Is there a complete gap above band 2 of a hexagonal lattice with plane group p6mm?

An atom in the infinite continuum has H = −∇² + V with

V = 1.5 [cos x + cos y + cos(x − y)] + 0.4 [cos(3x − 2y) + cos(3x − y) + cos(2x − 3y) + cos(2x + y) + cos(x − 3y) + cos(x + 2y)] − 0.5 [cos 3x + cos 3y + cos(3x − 3y)].

The coordinates are the phases bᵢ·r of the cell's reciprocal basis, so ∇² = ∂x² + ∂x∂y + ∂y², with energies in units of ħ²b₁²/2m. Reciprocal vectors G = (h, j) have integer entries, and |G|² = h² + hj + j². Bound Δ = min E₃(k) − max E₂(k), over the whole Brillouin zone of the primitive cell.

Bounds are rounded outwards (lower ones down, upper ones up), and squared distances are rounded up. Percentages and bounds on Δ come from the printed numbers, unless marked “before rounding” or “by slope”.

Term by term V ≥ −(1.5×3 + 0.4×6 + 0.5×3) = −8.4, and subdividing the cell proves V ≥ v = −4.96. Treated as separate oscillators (uncertified), the wells give Δ ≈ 0.87.

well at (in units of π) | per primitive cell | V | curvatures κ | quanta √(2κ) | lowest level
(2/3, 4/3) | 2 | −4.95 | 12.1, 12.1 | 4.92, 4.92 | −0.03
(0, 0.82) | 6 | −1.89 | 1.58, 6.78 | 1.78, 3.68 | 0.84

Symmetry and time reversal leave 1/12 of the zone, a triangle with corners Γ = (0, 0), M = (1/2, 0) and K = (1/3, 1/3), where |k|² ≤ 1/3. Plane waves up to a cutoff give upper bounds. On the rest H(k) ≥ d(G) = (|G| − |k|max)² − 4.96. If every d exceeds 0, subtracting Σ V|G⟩⟨G|V/(d) over them (Schur) gives a lower matrix, whose levels below 0 are lower bounds at every k. Where a coarse search puts the edges, the two matrices give:

G² up to | waves | least d | E₂ at Γ | E₃ at K
3 | 13 | (√4 − 0.577)² − 4.96 ≈ −2.9 | ≤ −0.49, no lower bound | ≤ −0.01, no lower bound
4 | 19 | (√7 − 0.577)² − 4.96 ≈ −0.7 | ≤ −0.89, no lower bound | ≤ −0.03, no lower bound
13 | 55 | (√16 − 0.577)² − 4.96 ≈ 6.8 | [−1.144, −1.112] | [−0.110, −0.089]
27 | 97 | (√28 − 0.577)² − 4.96 ≈ 17.3 | [−1.1269, −1.1257] | [−0.10087, −0.10072]
49 | 187 | (√52 − 0.577)² − 4.96 ≈ 39.1 | [−1.12641, −1.12640] | [−0.10083, −0.10082]

With 187 waves, the symmetry points and corners show that Δ ≤ −0.1 + 1.13 = 1.03:

k | levels for V = 0 | lower bands, roughly | E₂ | E₃
Γ | 0, 1 (×6) | −1.4 | [−1.13, −1.12] | [−0.08, −0.07]
M | 1/4 (×2), 3/4 (×2) | −1.3 | [−1.26, −1.25] | [−0.10, −0.09]
K | 1/3 (×3) | −1.3 | [−1.31, −1.30] | [−0.11, −0.10]

In between, use that H(k) − |k|² is affine in k. Cut the domain into six cells and freeze the two lowest states of each centre. Their top Ritz value is at least E₂ and convex in k, so the corners prove E₂ ≤ −1.11:

corners | top Ritz value there
Γ, (1/8, 0), (1/24, 1/24) | −1.11, −1.13, −1.13
(1/24, 1/24), (1/8, 0), (1/12, 1/12) | −1.12, −1.13, −1.14
(1/12, 1/12), (1/4, 0), (1/6, 1/6) | −1.13, −1.16, −1.18
(1/8, 0), (1/4, 0), (1/12, 1/12) | −1.13, −1.16, −1.13
(1/6, 1/6), M, K | −1.16, −1.21, −1.26
(1/4, 0), M, (1/6, 1/6) | −1.16, −1.22, −1.16

For E₃, cut the domain afresh, and in each cell add to the lower matrix a large multiple of the projector on the centre's two lowest states. That has rank two, so the least eigenvalue μ is still at most E₃. For any point c, μ − |k − c|² is concave in k, so its least value at the corners bounds the whole cell. With rounded entries this gives E₃ ≥ −0.14:

corners | μ there | c | squared distance to c | least difference
Γ, (1/4, 0), (1/12, 1/12) | −0.10, −0.09, −0.08 | (0.1, 0) | 0.01, 0.03, 0.01 | −0.12
(1/12, 1/12), (1/4, 0), (1/6, 1/6) | −0.09, −0.10, −0.09 | (0.21, 0.04) | 0.02, 0.01, 0.02 | −0.11
(1/6, 1/6), (1/3, 1/12), K | −0.10, −0.11, −0.12 | (0.29, 0.25) | 0.04, 0.03, 0.02 | −0.14
(1/4, 0), M, (1/6, 1/6) | −0.09, −0.10, −0.11 | (0.31, 0.09) | 0.02, 0.03, 0.02 | −0.13
(1/3, 1/12), (5/12, 1/6), K | −0.11, −0.10, −0.12 | (0.33, 0.23) | 0.03, 0.01, 0.02 | −0.14
(1/3, 1/12), M, (5/12, 1/6) | −0.10, −0.10, −0.11 | (0.42, 0.12) | 0.02, 0.02, 0.01 | −0.12

Conversely, E₂ ≥ −1.1264090 at Γ and E₃ ≤ −0.1008271 at K, so Δ ≤ 1.0255819. The slack is the distance to that, as a share of its size. Now bisect the worst cell repeatedly, each half keeping its parent's bound if that is better. Here the corner values and distances aren't rounded. For comparison, the last column uses only that √(E + 4.96) has slope at most 1 in k, with at least as many cells.

cells | max E₂ ≤ | min E₃ ≥ | Δ ≥ | slack | time | Δ ≥, by slope
1 + 1 | −0.95 | −0.27 | 0.68 | 34% | 27 ms | −1.75
6 + 6 | −1.118 | −0.128 | 0.990 | 3.5% | 0.2 s | −0.23
24 + 24 | −1.1264 | −0.1021 | 1.0243 | 0.12% | 0.8 s | 0.44
24 + 100 | −1.1264073 | −0.1008285 | 1.0255788 | 0.00030% | 2.7 s | 0.77

So 1.0255788 ≤ Δ ≤ 1.0255819, and the gap is complete. Before rounding, the cutoff's uncertainty in the two levels behind the upper bound makes up nearly all of this interval. Discarding the cells whose bounds rule them out puts the maximum within 0.0023 of Γ and the minimum within 0.016 of K, up to symmetry, so the gap is indirect. The oscillator estimate is about 0.85 times the gap.

The same proof at other depths gives:

V scaled by | max E₂ | min E₃ | Δ
0.25 | [0.57, 0.58] | [0.52, 0.53] | [−0.06, −0.04]
0.5 | [0.07, 0.08] | [0.41, 0.42] | [0.33, 0.35]
0.75 | [−0.50, −0.49] | [0.18, 0.19] | [0.67, 0.69]
1 | [−1.1264090, −1.1264073] | [−0.1008285, −0.1008271] | [1.0255788, 1.0255819]

The gap opens between 0.25 and 0.5 times this depth.